BH₃⁷⁺ as a chain with a short middle bond: a two-sided bound from Temple's inequality, with the next level bounded by Sturmians

An electron moves around these fixed nuclei, with positions (x, y, z) in bohr:
  1: charge 5 at (0, 0, −0.014)
  2: charge 1 at (0, 0, 0.298)
  3: charge 1 at (0, 0, 0.538)
  4: charge 1 at (0, 0, 0.85)
E is the ground-state energy. In atomic units, without the constant repulsion between the nuclei, H = −∇²/2 + V, where V is the sum over the nuclei of −(charge)/(distance from the nucleus). Write Δ for ∇².
A variational calculation with many Gaussians gives E ≈ −18.643 (computed). It guides the search, but the proof does not rely on it. The task is to bound E from both sides, without a basis set. Proved bounds are rounded outwards at each step, and the window comes from the printed bounds.

Let E₁ be the next level among states that are even in x and y, as the lowest one is. On these states (H − E)(H − E₁) ≥ 0, as no level lies between. For a trial state with mean ⟨H⟩ < E₁ and variance σ² = ⟨H²⟩ − ⟨H⟩², that gives
  ⟨H⟩ − σ²/(E₁ − ⟨H⟩) ≤ E ≤ ⟨H⟩ (Temple's inequality).
E₁ may be replaced by a proved lower bound that is still above ⟨H⟩, but not by a variational estimate, which is too high. So first bound E₁ from below.

Let T = (k² − ∇²)/2. By the Birman–Schwinger principle, H has as many levels below −k²/2 as −kT⁻¹V has eigenvalues above k. For one nucleus of charge Z, that operator's eigenvalues are Z/n, and its eigenfunctions are the Sturmians of shell n, which are hydrogen-like orbitals that all have the exponent k. Keep the shells n ≤ N on each nucleus, and raise its other eigenvalues to Z/(N + 1). In the inner product ⟨f|T|g⟩, that gives
  −kT⁻¹V ≤ C + F,
where the number C is the sum of Z/(N + 1) over the nuclei, and F is the sum of Z(1/n − 1/(N + 1)) times the projection on each shell that is kept. F has finite rank, so its eigenvalues are those of a small matrix of the Sturmians' overlaps. These are polynomials times exponentials, such as (1 + kR) exp(−kR) for two 1s Sturmians a distance R apart. If C plus F's second largest eigenvalue on these states is at most k, then E₁ ≥ −k²/2. Here are the smallest such k, rounded up, as shells are added:
  N | size of the matrix | C | k | F's two largest eigenvalues | −k²/2, rounded down
  1 | 4 | 4.000 | 4.84 | 2.749, 0.831 | −11.8
  2 | 12 | 2.667 | 4.4 | 3.908, 1.724 | −9.7
One more step, not shown, raises the bound by less than 5% of its distance from the computed E, so it is not kept. At k = 4.4, the condition was verified in interval arithmetic, which proves E₁ ≥ −9.7.

Terms that are alike share a coefficient, and are written as sums:
  Σ is over all the nuclei
  Σ_A is over nucleus 1
  Σ_B is over nucleus 2
  Σ_C is over nucleus 3
  Σ_D is over nucleus 4
  Σ_K is over the pair (2, 3), 0.24 apart
  Σ_L is over the pair (1, 2), 0.31 apart
  Σ_M is over the pair (3, 4), 0.31 apart
Inside a sum, a is the electron's distance from the first nucleus and b from the second. So |∇a| = 1 and Δa = 2/a, and c = ∇a·∇b is the cosine of the angle between the directions to the two nuclei. Also r² = x² + y² + z².

Now take ψ = P, with P a combination of Slater-like functions, so that Hψ = VP − ΔP/2. The variance is the mean square of Hψ/ψ − ⟨H⟩, the deviation of the local energy. The tables of regions show where that is large, but do not steer the search. Each round scans a fixed list of functions, with exponents and constants sized from the variational calculation, skipping any that are nearly combinations of those in use. Of the candidates that do not raise ⟨H⟩ too far, it keeps the one that gives the least σ². The others shown are sampled afterwards, favouring a low σ² or ⟨H⟩ but leaving out near-ties with the one kept. These rounds are only computed, and the last state is then treated rigorously.

Using the computed E, draw an exponent at random near 0.9√(−2E), and round it. Start with equal orbitals on all the nuclei, P = Σ(exp(−5.5a)).
Then ⟨H⟩ ≈ −13.2 and σ² ≈ 180. Temple's correction is about 180/3.5 ≈ 51.

Round 1. The variance comes from these regions:
  region | probability | share of σ² | mean deviation there
  within 0.1 of nucleus 1 | 2% | 4% | −18
  within 0.1 of nucleus 2 | 3% | 19% | 21
  within 0.1 of nucleus 3 | 3% | 24% | 26
  within 0.1 of nucleus 4 | 2% | 32% | 42
  in between | 83% | 20% | −2
  over 0.5 from every nucleus | 7% | 1% | −4.2
Some of the candidates have these Laplacians:
  f = Σ_K((b² − a²) exp(−10b)), Δf = Σ_K((20a²/b − 60b − 100a² + 40ac + 100b²) exp(−10b)).
  f = Σ_M((a² − b²) exp(−10a)), Δf = Σ_M((−60a + 20b²/a + 100a² − 100b² + 40bc) exp(−10a)).
  f = Σ_L(exp(−4.4a − 1.1b)), Δf = Σ_L((−8.8/a − 2.2/b + 1.21(17 + 8c)) exp(−4.4a − 1.1b)).
  f = Σ_L(exp(−5.5a)/(1 + b)), Δf = Σ_L((−11/(a(1 + b)) + 30.25/(1 + b) − 2/(b(1 + b)²) + 11c/(1 + b)² + 2/(1 + b)³) exp(−5.5a)).
With the coefficients that minimize σ² for each of the 90 candidates, the results include:
  function | its coefficient | ⟨H⟩ | σ²
  Σ_K((b² − a²) exp(−10b)) | 5.7 | −13.65 | 158
  Σ_M((a² − b²) exp(−10a)) | 3.7 | −13.35 | 156
  Σ_L(exp(−4.4a − 1.1b)) | 64 | −18.57 | 8.00
  Σ_L(exp(−5.5a)/(1 + b)) | 33 | −18.45 | 11.7
Keep Σ_L(exp(−4.4a − 1.1b)). Rounded, P = Σ(exp(−5.5a)) + 60 Σ_L(exp(−4.4a − 1.1b)).
Then ⟨H⟩ ≈ −18.57 and σ² ≈ 8.0. Temple's correction is about 8.0/8.9 ≈ 0.90.

Round 2. The variance comes from these regions:
  region | probability | share of σ² | mean deviation there
  within 0.1 of nucleus 1 | 7% | 64% | −5
  within 0.1 of nucleus 2 | 2% | 7% | 4
  within 0.1 of nucleus 3 | under 0.5% | 1% | −5
  within 0.1 of nucleus 4 | under 0.5% | 1% | 18
  in between | 84% | 26% | 0.3
  over 0.5 from every nucleus | 7% | 1% | 0.8
Some of the candidates have these Laplacians:
  f = Σ_B(a exp(−10a)), Δf = Σ_B((2/a − 40 + 100a) exp(−10a)).
  f = Σ_L((a² − b²) exp(−10a)), Δf = Σ_L((−60a + 20b²/a + 100a² − 100b² + 40bc) exp(−10a)).
  f = Σ_D(a² exp(−15a)), Δf = Σ_D((6 − 90a + 225a²) exp(−15a)).
  f = Σ_A(exp(−5.5a)), Δf = Σ_A((30.25 − 11/a) exp(−5.5a)).
  f = Σ_L((a − b) exp(−5.5a)), Δf = Σ_L((2/a − 2/b − 22 + 11b/a + 30.25a − 30.25b + 11c) exp(−5.5a)).
With the coefficients that minimize σ² for each of the 89 candidates, the results include:
  function | its coefficient | ⟨H⟩ | σ²
  Σ_B(a exp(−10a)) | no gain (meaning under about 1%)
  Σ_L((a² − b²) exp(−10a)) | −82 | −18.619 | 1.51
  Σ_D(a² exp(−15a)) | no gain
  Σ_A(exp(−5.5a)) | 22 | −18.598 | 1.07
  Σ_L((a − b) exp(−5.5a)) | −25 | −18.606 | 0.832
Keep Σ_L((a − b) exp(−5.5a)). Rounded, P = Σ(exp(−5.5a)) + 63 Σ_L(exp(−4.4a − 1.1b)) − 25 Σ_L((a − b) exp(−5.5a)).
Then ⟨H⟩ ≈ −18.605 and σ² ≈ 0.83. Temple's correction is about 0.83/8.9 ≈ 0.093.

Round 3. The variance comes from these regions:
  region | probability | share of σ² | mean deviation there
  within 0.1 of nucleus 1 | 8% | 2% | 0.13
  within 0.1 of nucleus 2 | 2% | 7% | within ±0.05
  within 0.1 of nucleus 3 | under 0.5% | 6% | −6
  within 0.1 of nucleus 4 | under 0.5% | 13% | 18
  in between | 83% | 65% | −0.1
  over 0.5 from every nucleus | 7% | 7% | 0.8
Some of the candidates have these Laplacians:
  f = Σ_K(exp(−2.75a − 2.75b)), Δf = Σ_K((−5.5/a − 5.5/b + 15.125(1 + c)) exp(−2.75a − 2.75b)).
  f = Σ_M((b − a) exp(−5.5b)), Δf = Σ_M((−2/a + 2/b − 22 + 11a/b − 30.25a + 30.25b + 11c) exp(−5.5b)).
  f = Σ_A(exp(−5.5a)/(0.3 + a)), Δf = Σ_A((−11/(a(0.3 + a)) + 30.25/(0.3 + a) − 2/(a(0.3 + a)²) + 11/(0.3 + a)² + 2/(0.3 + a)³) exp(−5.5a)).
  f = Σ_A(a exp(−5.5a)), Δf = Σ_A((2/a − 22 + 30.25a) exp(−5.5a)).
  f = Σ_L((b² − a²) exp(−15b)), Δf = Σ_L((30a²/b − 90b − 225a² + 60ac + 225b²) exp(−15b)).
With the coefficients that minimize σ² for each of the 88 candidates, the results include:
  function | its coefficient | ⟨H⟩ | σ²
  Σ_K(exp(−2.75a − 2.75b)) | 29 | −18.627 | 0.327
  Σ_M((b − a) exp(−5.5b)) | 1.8 | −18.617 | 0.618
  Σ_A(exp(−5.5a)/(0.3 + a)) | no gain
  Σ_A(a exp(−5.5a)) | no gain
  Σ_L((b² − a²) exp(−15b)) | no gain
Keep Σ_K(exp(−2.75a − 2.75b)). Rounded, P = Σ(exp(−5.5a)) + 400 Σ_L(exp(−4.4a − 1.1b)) − 170 Σ_L((a − b) exp(−5.5a)) + 29 Σ_K(exp(−2.75a − 2.75b)).
Then ⟨H⟩ ≈ −18.628 and σ² ≈ 0.34. Temple's correction is about 0.34/8.9 ≈ 0.038.

Round 4. The variance comes from these regions:
  region | probability | share of σ² | mean deviation there
  within 0.1 of nucleus 1 | 8% | 3% | −0.03
  within 0.1 of nucleus 2 | 2% | 19% | 1.2
  within 0.1 of nucleus 3 | under 0.5% | 2% | 1.0
  within 0.1 of nucleus 4 | under 0.5% | 1% | −6
  in between | 83% | 56% | −0.09
  over 0.5 from every nucleus | 7% | 19% | 0.8
Some of the candidates have these Laplacians:
  f = Σ_B(a³ exp(−5.5a)), Δf = Σ_B((12a − 44a² + 30.25a³) exp(−5.5a)).
  f = Σ_K(ab exp(−5a − 5b)), Δf = Σ_K((2a/b + 2b/a − 10a(2 + c) − 10b(2 + c) + 2c + 50ab(1 + c)) exp(−5a − 5b)).
  f = Σ_L(b² exp(−5.5a)), Δf = Σ_L((6 − 11b²/a + 30.25b² − 22bc) exp(−5.5a)).
  f = Σ_M(exp(−5.5a − 2.75b)), Δf = Σ_M((−11/a − 5.5/b + 7.5625(5 + 4c)) exp(−5.5a − 2.75b)).
  f = Σ_B(a² exp(−15a)), Δf = Σ_B((6 − 90a + 225a²) exp(−15a)).
With the coefficients that minimize σ² for each of the 86 candidates, the results include:
  function | its coefficient | ⟨H⟩ | σ²
  Σ_B(a³ exp(−5.5a)) | −60 | −18.629 | 0.284
  Σ_K(ab exp(−5a − 5b)) | 130 | −18.633 | 0.200
  Σ_L(b² exp(−5.5a)) | −43 | −18.636 | 0.244
  Σ_M(exp(−5.5a − 2.75b)) | 4.4 | −18.627 | 0.323
  Σ_B(a² exp(−15a)) | 280 | −18.630 | 0.257
Keep Σ_K(ab exp(−5a − 5b)). Rounded, P = Σ(exp(−5.5a)) + 170 Σ_L(exp(−4.4a − 1.1b)) − 70 Σ_L((a − b) exp(−5.5a)) + 12 Σ_K(exp(−2.75a − 2.75b)) + 130 Σ_K(ab exp(−5a − 5b)).
Then ⟨H⟩ ≈ −18.634 and σ² ≈ 0.20. Temple's correction is about 0.20/8.9 ≈ 0.022.

Round 5. The variance comes from these regions:
  region | probability | share of σ² | mean deviation there
  within 0.1 of nucleus 1 | 8% | 8% | −0.39
  within 0.1 of nucleus 2 | 2% | 5% | 0.6
  within 0.1 of nucleus 3 | under 0.5% | 6% | −0.6
  over 0.5 from every nucleus | 7% | 28% | 0.8
  elsewhere | 83% | 53% | −0.04
Some of the candidates have these Laplacians:
  f = z exp(−5.5√(0.05 + r²))/(0.05 + r²), Δf = (−27.5z/((0.05 + r²)√(0.05 + r²)) − 10z/(0.05 + r²)² + 30.25r²z/(0.05 + r²)² + 27.5r²z/((0.05 + r²)²√(0.05 + r²)) + 8r²z/(0.05 + r²)³) exp(−5.5√(0.05 + r²)).
  f = Σ_L(exp(−2.75a − 2.75b)/(a + b)), Δf = Σ_L((−5.5/(a(a + b)) − 5.5/(b(a + b)) + 15.125(1 + c)/(a + b) − 2/(a(a + b)²) − 2/(b(a + b)²) + 11(1 + c)/(a + b)² + 4(1 + c)/(a + b)³) exp(−2.75a − 2.75b)).
  f = Σ_A(a³ exp(−5.5a)), Δf = Σ_A((12a − 44a² + 30.25a³) exp(−5.5a)).
  f = Σ_D(a exp(−5.5a)), Δf = Σ_D((2/a − 22 + 30.25a) exp(−5.5a)).
With the coefficients that minimize σ² for each of the 85 candidates, the results include:
  function | its coefficient | ⟨H⟩ | σ²
  z exp(−5.5√(0.05 + r²))/(0.05 + r²) | 0.40 | −18.6340 | 0.197
  Σ_L(exp(−2.75a − 2.75b)/(a + b)) | −0.57 | −18.6324 | 0.184
  Σ_A(a³ exp(−5.5a)) | −31 | −18.6377 | 0.146
  Σ_L(b² exp(−5.5a)) | −19 | −18.6417 | 0.0983
  Σ_D(a exp(−5.5a)) | no gain
  Σ_B(a³ exp(−5.5a)) | −27 | −18.6365 | 0.155
Keep Σ_L(b² exp(−5.5a)). Rounded, P = Σ(exp(−5.5a)) + 160 Σ_L(exp(−4.4a − 1.1b)) − 70 Σ_L((a − b) exp(−5.5a)) + 12 Σ_K(exp(−2.75a − 2.75b)) + 140 Σ_K(ab exp(−5a − 5b)) − 20 Σ_L(b² exp(−5.5a)).
Then ⟨H⟩ ≈ −18.642 and σ² ≈ 0.10. Temple's correction is about 0.10/8.9 ≈ 0.011.

Round 6. The variance comes from these regions:
  region | probability | share of σ² | mean deviation there
  within 0.1 of nucleus 1 | 8% | 15% | 0.07
  within 0.1 of nucleus 2 | 2% | 12% | 0.7
  within 0.1 of nucleus 3 | under 0.5% | 14% | within ±0.05
  within 0.1 of nucleus 4 | under 0.5% | 1% | 0.7
  in between | 84% | 55% | −0.03
  over 0.5 from every nucleus | 6% | 3% | 0.16
Some of the candidates have these Laplacians:
  f = Σ_C(a exp(−15a)), Δf = Σ_C((2/a − 60 + 225a) exp(−15a)).
  f = Σ_M((a − b)² exp(−2.75a − 2.75b)), Δf = Σ_M((4(a − b)/a − 5.5(a − b)²/a − 4(a − b)/b − 5.5(a − b)²/b + 4(1 − c) + 15.125(1 + c)(a − b)²) exp(−2.75a − 2.75b)).
  f = Σ_L(exp(−5.5a)/(0.3 + b)), Δf = Σ_L((−11/(a(0.3 + b)) + 30.25/(0.3 + b) − 2/(b(0.3 + b)²) + 11c/(0.3 + b)² + 2/(0.3 + b)³) exp(−5.5a)).
  f = Σ_K(ab exp(−7.5a − 7.5b)), Δf = Σ_K((2a/b + 2b/a − 15a(2 + c) − 15b(2 + c) + 2c + 112.5ab(1 + c)) exp(−7.5a − 7.5b)).
With the coefficients that minimize σ² for each of the 84 candidates, the results include:
  function | its coefficient | ⟨H⟩ | σ²
  Σ_A(a exp(−5.5a)) | 22 | −18.6421 | 0.0438
  Σ_C(a exp(−15a)) | −7.8 | −18.6418 | 0.0838
  Σ_L(exp(−5.5a)/(1 + b)) | −35 | −18.6422 | 0.0357
  Σ_M((a − b)² exp(−2.75a − 2.75b)) | 3.9 | −18.6417 | 0.0968
  Σ_L(exp(−5.5a)/(0.3 + b)) | −4.4 | −18.6423 | 0.0374
  Σ_K(ab exp(−7.5a − 7.5b)) | −230 | −18.6419 | 0.0803
Keep Σ_L(exp(−5.5a)/(1 + b)). Rounded, P = Σ(exp(−5.5a)) + 190 Σ_L(exp(−4.4a − 1.1b)) − 92 Σ_L((a − b) exp(−5.5a)) + 11 Σ_K(exp(−2.75a − 2.75b)) + 96.2 Σ_K(ab exp(−5a − 5b)) − 38.4 Σ_L(b² exp(−5.5a)) − 35 Σ_L(exp(−5.5a)/(1 + b)).
Then ⟨H⟩ ≈ −18.6422 and σ² ≈ 0.037. Temple's correction is about 0.037/8.9 ≈ 0.0042.
One more round still finds a gain, but only six rounds were planned, so stop here.

For the last state kept, integration with interval arithmetic on boxes, with separate bounds at the nuclei and far away, gives −18.64238 ≤ ⟨H⟩ ≤ −18.64203 and σ² ≤ 0.0370. Temple's correction is at most 0.0370/8.94 ≤ 0.00414, which proves −18.64652 ≤ E ≤ −18.64203, a window of 0.0045.